Weighted clusters for the mixed-spin (3/2, 1) Heisenberg model on the dice lattice

Spins 3/2 (A sites) and 1 (B sites) sit on the infinite dice lattice (the dual of the tiling 3.6.3.6). Its 2D cell has three sites (A, B1, B2), and B1(1,0) is B1 shifted by (1,0) cells. Each cell's six bonds are equivalent, with J = 1: A–B1, A–B1(1,0), A–B1(0,1), A–B2, A–B2(−1,0), A–B2(0,−1).
H = Σ J Sᵢ·Sⱼ counts each bond once, with ħ = 1. Bound the ground-state energy per site, e.

Bounds are rounded outwards (lower ones down, upper ones up), and a tiny safety margin can shift even round values. Gaps and percentages come from the printed numbers.

Let c be the mean of ⟨S·S⟩ over the bonds. Then e = 2c. Adding angular momenta shows 6c ≥ −21/2 on a six-arm star (A, B1, B2, B1(1,0), B1(0,1), B2(−1,0), B2(0,−1)). Multiplying by 1/3 gives e ≥ −3.5000.

Any state bounds e from above. These repeat a unit along the given cell vectors, perhaps with commuting or disjoint gates on top, so that interval arithmetic can evaluate them on the infinite lattice.
optimized unit | repeated by | e ≤
three unentangled spins | (1,0) (0,1) | −3 + 10⁻⁶
three spins with 6 commuting gates exp(−iθSᶻSᶻ), one a bond, in local axes | (1,0) (0,1) | −3.2988
two 9-site clusters | (3,−3) (1,1) | −3.2045
one 9-site cluster joined by three 2-site gates | (1,1) (1,−2) | −3.2651

For Anderson's cluster bound, spread one cell's total coupling, 6 for c, over the matching terms in a cluster, to make an operator W. Averaged over its symmetry copies, ⟨W⟩ = 3e in the ground state, so e ≥ λ/3 for its lowest eigenvalue λ. The weights can be tuned, and other terms added with weights that cancel over equivalent places, since neither changes that average. These are six of 37 clusters tried with tuned weights, each the best trade-off of bound and simplicity in its size range, except V, picked as a weaker contrast:
I, B1 with two of its three neighbours: B1, A(−1,0), A(0,−1)
II, B1 with its three neighbours: B1, A, A(−1,0), A(0,−1)
III, A with five of its six neighbours: A, B1, B2(−1,0), B2(0,−1), B1(1,0), B1(0,1)
IV, A with its six neighbours: A, B1, B2, B1(1,0), B1(0,1), B2(−1,0), B2(0,−1)
V, B1 with its three neighbours and three further sites: B1, A, A(−1,0), A(0,−1), B2, B2(−2,0), B2(0,−2)
VI, A with its six neighbours and two further sites: A, B1, B2(−1,0), B2(0,−1), B2, B1(1,0), B1(0,1), A(1,−1), A(−1,1)

The table has certified lower bounds on e, with the number of free weights in brackets. The gap is from a row's best bound to the best trial state's energy, relative to that energy's magnitude, 3.2988.
cluster | sites | bonds | equal weights | tuned weights | added pair terms | added four-site terms | gap | seconds
I | 3 | 2 | −4.0001 | none free | none free | not run | 21% | <0.1
II | 4 | 3 | −3.6667 | none free | none free | none free | 11% | <0.1
III | 6 | 5 | −3.6001 | −3.6001 (2) | −3.6001 (10) | −3.6001 (21) | 9.1% | <0.1
IV | 7 | 6 | −3.5001 | none free | none free | none free | 6.1% | <0.1
V | 7 | 6 | −4.0858 | −3.6667 (1) | −3.6667 (2) | none free | 11% | 0.3
VI | 9 | 10 | −3.7019 | −3.5001 (2) | −3.5001 (10) | not run | 6.1% | 7
The 6 sites of III beat the 7 of V by 0.0666.

Number the sites of IV from 1 to 7. Equal weights put 1 for c on 1–2, 1–3, 1–4, 1–5, 1–6, 1–7. For total Sᶻ = 5/2, 7/2, 9/2, 11/2, 13/2, W's lowest levels are −10.5000, −10.5000, −10.5000, −5.0000, 1.5000, and no other sector goes below the least of them. Interval Cholesky factorization proves W ≥ −10.5001, so e ≥ −3.5001.

No cluster here improves on the −3.5000 worked out above. So −3.5000 ≤ e ≤ −3.2988, which is 0.2988 to 0.5000 below the unentangled state's −3. Quantum Monte Carlo on 972 sites at temperature 1/20 gives an uncertified −3.3647 ± 0.0006, 67% of the way from the lower bound to the upper.